A wire with one sharp bend

A hard-walled strip of width 1 has mitred corners. Its centre line comes from infinity, turns 90° left at A, and goes on for ever. Bound the eigenvalues λₙ of −∇² below the continuum's edge π².

Bounds are rounded outwards (lower ones down, upper ones up). Gaps and percentages come from the printed numbers.

Let the two leads start 1/4 beyond the inner corner. Cut each lead off. A hard wall at the cut raises the levels. A Robin wall with the coefficient κ = √(t − ε), where t is that lead's threshold, can only lower any level that lies below the energy ε. With ε at the edge, finite elements (Lehmann–Goerisch from below, Ritz from above) bracket the count:

lead kept, in widths | Robin levels ≥ | hard levels ≤ | count | time
0 | 8.205, 16.37 | 13.21 | 0 to 1 | 0.7 s
1/2 | 8.811, 11.90 | 10.04 | 0 to 1 | 0.2 s
3/2 | 9.093, 10.42 | 9.270, 12.11 | 1 | 0.4 s

Putting ε at the level gives the lower bound below, and trial tails that decay at the rate κ give the upper one. Binding is the edge minus the upper bound.

n | κ | lower | upper | binding/edge | gap/binding
1 | 0.8359 | 9.1690 | 9.1702 | 7.09% | 0.17%

So exactly one level lies below the edge.